Which of P, Q, G, T1 and T2 are needed: one Cl–O σ bond and one lone pair of dichlorine monoxide with its O–Cl3 bond stretched to 1.95 Å

Dichlorine monoxide (Cl₂O, SMILES ClOCl, with its heavy atoms numbered from the left), with its O–Cl3 bond stretched from 1.69 to 1.95 Å. It lies in the xy plane. We keep 4 electrons in 6 localized RHF/cc-pVDZ orbitals, and freeze the other 38. Filled in the mean field: 1 = σ(O–Cl3), 2 = pz(O). Empty: 3 = σ*(O–Cl3), 4 = outer pz(O), 5 = outer σ(O–Cl3), 6 = outer dz²(O) − hybrid(Cl3). Outer orbitals lie beyond the valence shells.

H = Σ h_pq E_pq + ½ Σ (pq|rs)(E_pq E_rs − δ_qr E_ps), where E_pq = a_p†a_q + b_p†b_q, and a and b annihilate up and down electrons. Our bounds are for this finite model, defined by these rounded integrals, with h_pq = h_qp, (pq|rs) = (qp|rs) = (rs|pq) and all others zero. Repulsion integrals under 15 were replaced by their mean field. All energies are in millihartree.
h11 = −2308, h22 = −2448, h33 = −1806, h44 = −954, h55 = −785, h66 = 109, h13 = −486, h15 = 215, h16 = 100, h24 = 429, h35 = 408, h36 = −34, h56 = 4
(11|11) = 574, (11|22) = 536, (11|33) = 518, (11|44) = 460, (11|55) = 491, (11|66) = 532, (22|22) = 800, (22|33) = 498, (22|44) = 640, (22|55) = 544, (22|66) = 704, (33|33) = 506, (33|44) = 430, (33|55) = 462, (33|66) = 490, (44|44) = 553, (44|55) = 471, (44|66) = 555, (55|55) = 490, (55|66) = 508, (66|66) = 681
(12|12) = 28, (13|13) = 179, (15|15) = 72, (16|16) = 52, (23|23) = 22, (24|24) = 153, (25|25) = 15, (26|26) = 124, (35|35) = 104, (36|36) = 35, (45|45) = 22, (46|46) = 24, (56|56) = 24
(11|13) = 81, (11|15) = −40, (11|16) = −75, (11|24) = −106, (11|35) = −129, (11|56) = 16, (22|13) = 213, (22|15) = −88, (22|24) = −216, (22|35) = −174, (22|36) = 29, (22|56) = 52, (33|13) = 57, (33|15) = −61, (33|16) = −47, (33|24) = −110, (33|35) = −107, (44|13) = 151, (44|15) = −61, (44|24) = −149, (44|35) = −131, (44|36) = 20, (44|56) = 39, (55|13) = 132, (55|15) = −67, (55|16) = −37, (55|24) = −125, (55|35) = −131, (55|56) = 35, (66|13) = 170, (66|15) = −60, (66|16) = −22, (66|24) = −159, (66|35) = −139, (66|36) = 25, (66|56) = 43
(12|23) = 22, (12|26) = 25, (12|45) = 21, (13|15) = −64, (13|24) = −93, (13|35) = −100, (13|56) = 51, (15|24) = 71, (15|35) = 57, (15|36) = 16, (16|35) = 32, (16|36) = 26, (23|26) = 17, (23|45) = 17, (24|35) = 90, (26|34) = −15, (26|46) = −36, (35|56) = −25

We want the energy E of the lowest singlet to within 0.3. In which order should the standard conditions be added, and which make others redundant? The variational 2-RDM (two-electron reduced density matrix) lower bound, or bootstrap, is a semidefinite program. Its unknowns are the one- and two-body moments (expectation values), and it minimizes ⟨H⟩ under conditions that the true state meets. The moments that it finds, the minimizer, need not be those of any state. They can be taken real, and averaged over spin rotations and the changes of orbitals' signs that leave H unchanged. They obey the sum rules ⟨N⟩ = 4, ⟨E_pq N⟩ = 4⟨E_pq⟩ and ⟨S²⟩ = 0, with ⟨b_p†a_q S₊⟩ = 0 since S₊ = Σ a_p†b_p annihilates a singlet. The usual conditions are ⟨O†O⟩ ≥ 0 for every O that removes two electrons (the P condition), adds two (Q) or moves one (G), and each splits into a singlet and a triplet block by the spin of O. We start with P alone. We leave aside doublet T2, which is by far the largest block. At each step we try several further conditions, and keep the cheapest that meets the target, or else the cheapest that gains at least two thirds as much as the best.

For orbital 1, say, α1 = a1†a1, β1 = b1†b1, α1′ = 1 − α1, n1 = E11, m1 = 2 − n1, S1 is its spin, and z1 and d1 project on zero and double occupation. A configuration lists the number of electrons in each orbital. The upper bound comes from a trial state, here the lowest singlet eigenvector, at −6120.908. Its main configurations, with their weights rounded down, are 220000 95.0%, 022000 3.6%, 111100 0.47%, 200200 0.27%, 110110 0.17%, 021010 0.10%. Numbers are computed in floating point unless they are called proved. Proved bounds are rounded outwards. Unproved energies and gains can be off by 1 in their last digit, as we round them so that they add up. Working uses the printed numbers, an expectation value given without working uses the unrounded moments, and a 0 may be a small number rounded.

Step 1. P alone gives −6564.380, which leaves a gap of 443.472. We show a few of the moments, rounded, in units of 10⁻³. We mostly pick ones that differ a lot from the trial state's, or that a test below depends on.
moment | meaning | trial state | minimizer
z1 | σ(O–Cl3) empty | 38 | −700
z2 | pz(O) empty | 4 | −910
m1m2 | holes in σ(O–Cl3) times holes in pz(O) | 8 | 1766
S1·S2 | spin correlation of σ(O–Cl3) and pz(O) | 0 | −1246
E31 | an electron from σ(O–Cl3) to σ*(O–Cl3) | 3 | −684
E31m1 | an electron from σ(O–Cl3) to σ*(O–Cl3), times holes in σ(O–Cl3) | −2 | −684
E31E42 | electrons from σ(O–Cl3) to σ*(O–Cl3) and from pz(O) to outer pz(O) | 136 | 862
Against the trial state, the minimizer changes the terms of H that move no electrons by −68.51. Among the others, it saves most on moving an electron from σ(O–Cl3) to σ*(O–Cl3) (−192.97), then two electrons from σ(O–Cl3) and pz(O) to σ*(O–Cl3) and outer pz(O) (−134.97), then an electron from pz(O) to outer pz(O) (−77.46).

To find the numbered tests, we scan thousands of simple inequalities at the minimizer, and pick a few that it breaks, favouring short ones with a large estimated gain.

(1) This tests the amplitude for moving an electron from σ(O–Cl3) to σ*(O–Cl3) with the Q operators u = a1†b1†, v = a1†b3† and w = b1†a3†.
⟨u†u⟩ = ⟨α1′β1′⟩ = ⟨z1⟩ = −700, which is already impossible
⟨v†v⟩ = ⟨α1′β3′⟩ = ⟨½ m1 − ¼ m1n3 − ⅓ S1·S3⟩ = ½(300) − ¼(594) − ⅓(0) = 1.5
⟨w†w⟩ = ⟨β1′α3′⟩ = ⟨½ m1 − ¼ m1n3 − ⅓ S1·S3⟩ = ½(300) − ¼(594) − ⅓(0) = 1.5
⟨u†v⟩ = ⟨−b3†b1α1′⟩ = ⟨−½ E31m1⟩ = −½(−684) = 342
⟨u†w⟩ = ⟨a3†a1β1′⟩ = ⟨½ E31m1⟩ = ½(−684) = −342
⟨v†w⟩ = ⟨−a1†b3†b1a3⟩ = ⟨⅔ S1·S3⟩ = ⅔(0) = 0
For O = 2u − v + w, ⟨O†O⟩ = 4(−700) + 1.5 + 1.5 − 4(342) + 4(−342) − 2(0) = −5533, which is impossible. The trial state gives 157.

(2) This tests the spins and occupations of σ(O–Cl3) and pz(O) with the G operators u = a1†a2 and v = b1†b2.
⟨u†u⟩ = ⟨α1′α2⟩ = ⟨½ m1 − ¼ m1m2 − ⅓ S1·S2⟩ = ½(300) − ¼(1766) − ⅓(−1246) ≈ 124
⟨v†v⟩ = ⟨β1′β2⟩ = ⟨½ m1 − ¼ m1m2 − ⅓ S1·S2⟩ = ½(300) − ¼(1766) − ⅓(−1246) ≈ 124
⟨u†v⟩ = ⟨a1†b2†b1a2⟩ = ⟨−⅔ S1·S2⟩ = −⅔(−1246) ≈ 831
For O = u − v, ⟨O†O⟩ = 124 + 124 − 2(831) = −1414, which is impossible. The trial state gives 80.

Erdahl's T1 condition is ⟨O†O + OO†⟩ ≥ 0 for any sum O of products of three annihilators. The three-body terms cancel. T2 is like T1, but for products of a creator followed by two annihilators. Doublet or quartet limits O to that spin.
A condition's cost is its number of Lagrange multipliers: one for an equation or inequality, and r(r + 1)/2 for each spin block with r rows, which makes 2034 for P, Q and G. Its least eigenvalue is that of its matrix at the current minimizer, in the moments' units, with a row for each distinct product of operators. Its gain is the rise in the bound when we add it and solve again.
condition | cost | least eigenvalue | gain
singlet Q | 231 | −980 | 322.961
triplet Q | 120 | 0 | 0.000
singlet G | 666 | −1980 | 436.152
triplet G | 666 | −990 | 322.716
doublet T1 | 2485 | −990 | 425.940
quartet T1 | 210 | 0 | 0.000
quartet T2 | 4095 | −990 | 430.328
We keep singlet Q, and the gap falls to 120.511.

Step 2.
moment | meaning | trial state | minimizer
m2 | holes in pz(O) | 15 | 99
n4 | electrons in outer pz(O) | 13 | 91
m2n3 | holes in pz(O) times electrons in σ*(O–Cl3) | 8 | 165
E42² | a pair from pz(O) to outer pz(O) | −109 | −427
E31E42 | electrons from σ(O–Cl3) to σ*(O–Cl3) and from pz(O) to outer pz(O) | 136 | 729
With K = n3 + n4 + n5 + n6 electrons excited, ⟨K(K − 1)⟩/⟨K⟩ would be 1 for double excitations alone. It is 1.02 in the trial state and 2.65 in the minimizer, whose excitations come in larger bunches.

(3) This tests the amplitude for moving a pair from pz(O) to outer pz(O) with the G operators u = a2†a4, v = b3†b1 and w = b4†b2.
⟨u†u⟩ = ⟨α2′α4⟩ = ⟨¼ m2n4 − ⅓ S2·S4⟩ = ¼(179) − ⅓(−2) ≈ 45
⟨v†v⟩ = ⟨β1β3′⟩ = ⟨1 − ½ m1 − ½ n3 + ¼ m1n3 − ⅓ S1·S3⟩ = 1000 − ½(117) − ½(106) + ¼(200) − ⅓(1) ≈ 938
⟨w†w⟩ = ⟨β2β4′⟩ = ⟨1 − ½ m2 − ½ n4 + ¼ m2n4 − ⅓ S2·S4⟩ = 1000 − ½(99) − ½(91) + ¼(179) − ⅓(−2) ≈ 950
⟨u†v⟩ = ⟨a4†b3†b1a2⟩ = ⟨⅓ E31E42 + ⅙ E41E32⟩ = ⅓(729) + ⅙(−398) ≈ 177
⟨u†w⟩ = ⟨a4†b4†b2a2⟩ = ⟨½ E42²⟩ = ½(−427) = −213.5
⟨v†w⟩ = ⟨−b1†b4†b3b2⟩ = ⟨−⅙ E12E43 + ⅙ E42E13⟩ = −⅙(−5) + ⅙(10) = 2.5
For O = 6u − v + w, ⟨O†O⟩ = 36(45) + 938 + 950 − 12(177) + 12(−213.5) − 2(2.5) = −1183, which is impossible. The trial state gives 1133.

(4) This tests the amplitude for moving two electrons from σ(O–Cl3) and pz(O) to σ*(O–Cl3) and outer pz(O) with the T1 operators u = b1a3a4, v = a2a3b3 and w = a1b1a2, writing (u,v) for ⟨u†v + vu†⟩.
(u,u) = ⟨β1α3α4 + β1′α3′α4′⟩ = ⟨½ m1 − ¼ m1n3 − ¼ m1n4 + ¼ n3n4 − ⅓ S1·S3 − ⅓ S1·S4 + ⅓ S3·S4⟩ = ½(117) − ¼(200) − ¼(178) + ¼(143) − ⅓(1) − ⅓(0) + ⅓(6) ≈ 1.4
(v,v) = ⟨α2α3β3 + α2′α3′β3′⟩ = ⟨½ m2 + d3 − ½ m2n3⟩ = ½(99) + 53 − ½(165) = 20
(w,w) = ⟨α1β1α2 + α1′β1′α2′⟩ = ⟨1 − m1 − ½ m2 + z1 + ½ m1m2⟩ = 1000 − 117 − ½(99) + 62 + ½(173) = 982
(u,v) = ⟨−a4†b1†b3a2⟩ = ⟨−⅙ E12E43 − ⅓ E42E13⟩ = −⅙(−5) − ⅓(10) = −2.5
(u,w) = ⟨−a3†a4†a2a1⟩ = ⟨−⅙ E31E42 + ⅙ E41E32⟩ = −⅙(729) + ⅙(−398) ≈ −188
(v,w) = ⟨a3†b3†b1a1⟩ = ⟨½ E31²⟩ = ½(−441) = −220.5
For O = 4u + 3v + w, (O,O) = 16(1.4) + 9(20) + 982 + 24(−2.5) + 8(−188) + 6(−220.5) ≈ −1703, which is impossible. The trial state gives 199.

condition | cost | least eigenvalue | gain
triplet Q | 120 | 0.11 | 0.000
singlet G | 666 | −276 | 117.393
triplet G | 666 | −11 | 4.455
doublet T1 | 2485 | −122 | 102.979
quartet T1 | 210 | 0 | 0.000
quartet T2 | 4095 | −124 | 107.394
The last addition has cut the gain of triplet G from 322.716 to 4.455. We keep singlet G, and the gap falls to 3.118.

Step 3. The unit is now 10⁻⁴.
moment | meaning | trial state | minimizer
d6 | orbital 6 doubly occupied | 7 | 13
n6 | electrons in orbital 6 | 14 | 19
m2n3 | holes in pz(O) times electrons in σ*(O–Cl3) | 84 | 152
S2·S3 | spin correlation of pz(O) and σ*(O–Cl3) | 1 | 13
E42² | a pair from pz(O) to outer pz(O) | −1089 | −1256

(5) This tests the spins and occupations of orbital 6 with the G operators u = α6 and v = β6.
⟨u†u⟩ = ⟨α6⟩ = ⟨½ n6⟩ = ½(19) = 9.5
⟨v†v⟩ = ⟨β6⟩ = ⟨½ n6⟩ = ½(19) = 9.5
⟨u†v⟩ = ⟨α6β6⟩ = ⟨d6⟩ = 13
For O = u − v, ⟨O†O⟩ = 9.5 + 9.5 − 2(13) = −7, which is impossible. The trial state gives 0.9.

(6) This tests a diagonal element of T2 on pz(O) and orbital 6, with u = b6†a2a6.
(u,u) = ⟨α2α6β6′ + α2′α6′β6⟩ = ⟨½ n6 − d6 + ⅔ S2·S6⟩ = ½(19) − 13 + ⅔(−1) ≈ −4.2, which is impossible. The trial state gives 0.5.

condition | cost | least eigenvalue | gain
triplet Q | 120 | 9.9 | 0.000
triplet G | 666 | −24 | 1.777
doublet T1 | 2485 | −24 | 1.153
quartet T1 | 210 | 1.3 | 0.000
quartet T2 | 4095 | −26 | 2.474
We keep triplet G, and the gap falls to 1.341.

Step 4. The unit is now 10⁻⁵.
moment | meaning | trial state | minimizer
d6 | orbital 6 doubly occupied | 66 | 74
m2 | holes in pz(O) | 1534 | 1708
m1n3 | holes in σ(O–Cl3) times electrons in σ*(O–Cl3) | 15410 | 15904
S1·S2 | spin correlation of σ(O–Cl3) and pz(O) | −8 | −64
E31E42 | electrons from σ(O–Cl3) to σ*(O–Cl3) and from pz(O) to outer pz(O) | 13601 | 14258
Against the trial state, the minimizer changes the terms of H that move no electrons by +2.75. Among the others, it saves most on moving two electrons from σ(O–Cl3) and pz(O) to σ*(O–Cl3) and outer pz(O) (−1.22), then a pair from σ(O–Cl3) to σ*(O–Cl3) (−1.08), then a pair from pz(O) to outer pz(O) (−0.46).

(7) This tests the amplitude for moving an electron from σ*(O–Cl3) to orbital 6 with the T2 operators u = b6†a1a6, v = b6†a3a6 and w = b6†a1a3.
(u,u) = ⟨α1α6β6′ + α1′α6′β6⟩ = ⟨½ n6 − d6 + ⅔ S1·S6⟩ = ½(155) − 74 + ⅔(−1) ≈ 2.8
(v,v) = ⟨α3α6β6′ + α3′α6′β6⟩ = ⟨½ n6 − d6 + ⅔ S3·S6⟩ = ½(155) − 74 + ⅔(−2) ≈ 2.2
(w,w) = ⟨α1α3β6′ + α1′α3′β6⟩ = ⟨½ n3 − ¼ m1n3 + ¼ m1n6 − ¼ n3n6 + ⅓ S1·S3 + ⅓ S1·S6 + ⅓ S3·S6⟩ = ½(8332) − ¼(15904) + ¼(95) − ¼(79) + ⅓(−322) + ⅓(−1) + ⅓(−2) ≈ 86
(u,v) = ⟨a3†a1α6 − a3†a1β6⟩ = ⟨−⅙ E31n6 − ⅓ E61E36⟩ = −⅙(12) − ⅓(−11) ≈ 1.7
(u,w) = ⟨a6†a3 − a6†a3α1′ − a6†a3β6⟩ = ⟨½ E63 − ½ E63n6 − ⅙ E63m1 − ⅙ E61E13⟩ = ½(68) − ½(24) − ⅙(−14) − ⅙(−3) ≈ 24.8
(v,w) = ⟨−a6†a1α3 + a6†a1β6⟩ = ⟨½ E61n6 − ⅙ E61n3 + ⅙ E31E63⟩ = ½(1) − ⅙(54) + ⅙(23) ≈ −4.7
For O = 4u − 2v − w, (O,O) = 16(2.8) + 4(2.2) + 86 − 16(1.7) − 8(24.8) + 4(−4.7) ≈ −105, which is impossible. The trial state gives 9.1.

condition | cost | least eigenvalue | gain
triplet Q | 120 | 40 | 0.000
doublet T1 | 2485 | −56 | 0.260
quartet T1 | 210 | 0.72 | 0.000
quartet T2 | 4095 | −68 | 0.698
We keep quartet T2, and the gap falls to 0.643.

Step 5. The unit is now 10⁻⁴.
moment | meaning | trial state | minimizer
m2 | holes in pz(O) | 153 | 163
n3 | electrons in σ*(O–Cl3) | 806 | 819
S2·S4 | spin correlation of pz(O) and outer pz(O) | −50 | −54
E31E42 | electrons from σ(O–Cl3) to σ*(O–Cl3) and from pz(O) to outer pz(O) | 1360 | 1414
E51E42 | electrons from σ(O–Cl3) to outer σ(O–Cl3) and from pz(O) to outer pz(O) | −815 | −848

condition | cost | least eigenvalue | gain
triplet Q | 120 | 2.0 | 0.000
doublet T1 | 2485 | −0.85 | 0.021
quartet T1 | 210 | 0.03 | 0.000
We keep doublet T1, and the gap falls to 0.622.

We stop here, at our limit of five steps.

The bound falls short of the target.

T2′ extends T2 by letting each of its two squares add its own single annihilators, on any of the same orbitals, to O.
We are left with singlet P, triplet P, singlet Q, singlet G, triplet G, quartet T2 and doublet T1, which cost 8494 and leave 0.622. For comparison, P, Q and G leave 1.341, and all nine blocks leave 0.622. Adding all of T2′ to those, at a cost of 30201, would leave 0.049.

For the conditions that we kept, the Lagrange multipliers write H as a constant plus terms with nonnegative expectation values (a sum-of-squares certificate, too long to print). Rounding them and the trial state, checking in exact arithmetic and rounding the result outwards proves −6121.531 ≤ E ≤ −6120.908.
Evaluating the certificate in the trial state shows where the remaining gap is, rounded so as to add up: 0.039 in singlet P, 0.010 in triplet P, 0.293 in singlet G, 0.001 in triplet G, 0.244 in quartet T2 and 0.035 in doublet T1. The other condition has under 0.001.